An exciton in one subband of a thick well in a magnetic field

The attraction v is the mean of 1/√(r² + z²) over a Gaussian separation z with standard deviation w = 0.5. In excitonic units the relative motion in the continuum plane has H = −½∇² + V, with V = −v + 0.0078125r² for equal masses and zero pseudomomentum in a field B = 0.25. Enclose E, the lowest level with angular momentum m = 0.

Bounds are rounded outwards (lower ones down, upper ones up), and coefficients so as to lower each tangent and raise the parabola. Gaps and percentages come from the printed numbers.

Near 0, v ≈ 1.596 ln(1.060/r), and far out v ≈ 1/r − 0.125/r³. Since V ≥ −1/r, the Coulomb level with no nodes, n = 1/2, gives E ≥ −1²/(2·0.5²) = −2. V is convex in 1/r, so it lies above its tangent at r = 0.47, −0.488 − 0.5455/r. Hence E ≥ −0.488 − 0.5455²/(2·0.5²) ≥ −1.084. V is concave in r², so it lies below the parabola −1.124 + 0.2482r² that touches at r = 1.2. Its frequency is ω = √0.4964, so E ≤ −1.124 + ω ≤ −0.419.

The positive function ψ = (r + 0.34)^(0.408) exp(−1.34r) has
  Hψ/ψ = V − 0.8978 + 0.07/r + 1.14672/(r + 0.34) + 0.120768/(r + 0.34)².
Interval arithmetic shows that this exceeds −0.814 everywhere, so by Barta's theorem E does too.
Some values, each from the unrounded v:
r | r·v | V | tangent | parabola | Hψ/ψ
0.03 | 0.171 | −5.69 | −18.7 | −1.12 | −0.276
0.1 | 0.380 | −3.80 | −5.94 | −1.12 | −0.773
0.2 | 0.554 | −2.77 | −3.22 | −1.11 | −0.781
0.5 | 0.790 | −1.58 | −1.58 | −1.06 | −0.799
0.7 | 0.858 | −1.22 | −1.27 | −1.00 | −0.806
1 | 0.913 | −0.905 | −1.03 | −0.876 | −0.810
2 | 0.972 | −0.455 | −0.761 | −0.131 | −0.806
5 | 0.995 | −0.00371 | −0.597 | 5.08 | −0.669

Temple's E ≥ ⟨H⟩ − variance/(ρ − ⟨H⟩) needs a floor ρ under all but one level of m = 0. The tangent at r = 2.1, with n = 3/2, gives 0.0815 − 1.074²/(2·1.5²) ≥ −0.1749. That is used as ρ. The trial φ = (1 + 1.8r)exp(−1.8r) has Hφ = (3.24 − 2.916r)exp(−1.8r) + Vφ, so ⟨H⟩ ≈ 0.540 − 1.338 + 0.008 = −0.790, the first term being kinetic, with variance 0.0383. Subtracting 0.0383/0.615 gives E ≥ −0.853.

Lehmann's and Ritz's bounds from (1 + αr)exp(−αr), with a geometric sequence of α chosen afresh in each row. The moments (uncertified) are Ritz's, and the variance is that of the mixture with the highest Temple bound. Gaps are relative to the last ⟨v⟩.
functions | first α | ratio | ⟨r⟩ | ⟨v⟩ | variance | lower | upper | gap/⟨v⟩ | seconds, given the α
1 | 1.8 | – | 0.864 | 1.34 | 0.038 | −0.853 | −0.790 | 0.050 | 0.04
2 | 1.7 | 3 | 0.902 | 1.31 | 0.0067 | −0.807 | −0.795 | 0.0094 | 0.03
3 | 1.7 | 3 | 0.904 | 1.31 | 0.0030 | −0.8008 | −0.7960 | 0.0038 | 0.04
5 | 0.7 | 2 | 0.959 | 1.27 | 8.7e-4 | −0.7997 | −0.7983 | 0.0011 | 0.05
8 | 0.4 | 2 | 0.954 | 1.27 | 1.2e-4 | −0.79854 | −0.79839 | 1.2e-4 | 0.07
12 | 1 | 1.5 | 0.955 | 1.27 | 8.4e-6 | −0.798437 | −0.798423 | 1.1e-5 | 0.09
17 | 1 | 1.5 | 0.955 | 1.27 | 8.8e-7 | −0.7984245 | −0.7984234 | 8.7e-7 | 0.1

So −0.7984245 ≤ E ≤ −0.7984234. Half of the variance comes from r < 0.074 with one function, and from r < 4.1 with 17. Relative to ⟨v⟩, the earlier lower bounds fall short of the best upper one by 95% (Coulomb), 22% (tangent) and 1.2% (Barta).

Varying B:
B | tangent | parabola | lower | upper
0.0875 | −1.086 | −0.429 | −0.8075 | −0.8074
0.175 | −1.085 | −0.425 | −0.8037 | −0.8036
0.25 | −1.084 | −0.419 | −0.7985 | −0.7984
0.35 | −1.082 | −0.408 | −0.7890 | −0.7889
0.7 | −1.073 | −0.353 | −0.7369 | −0.7368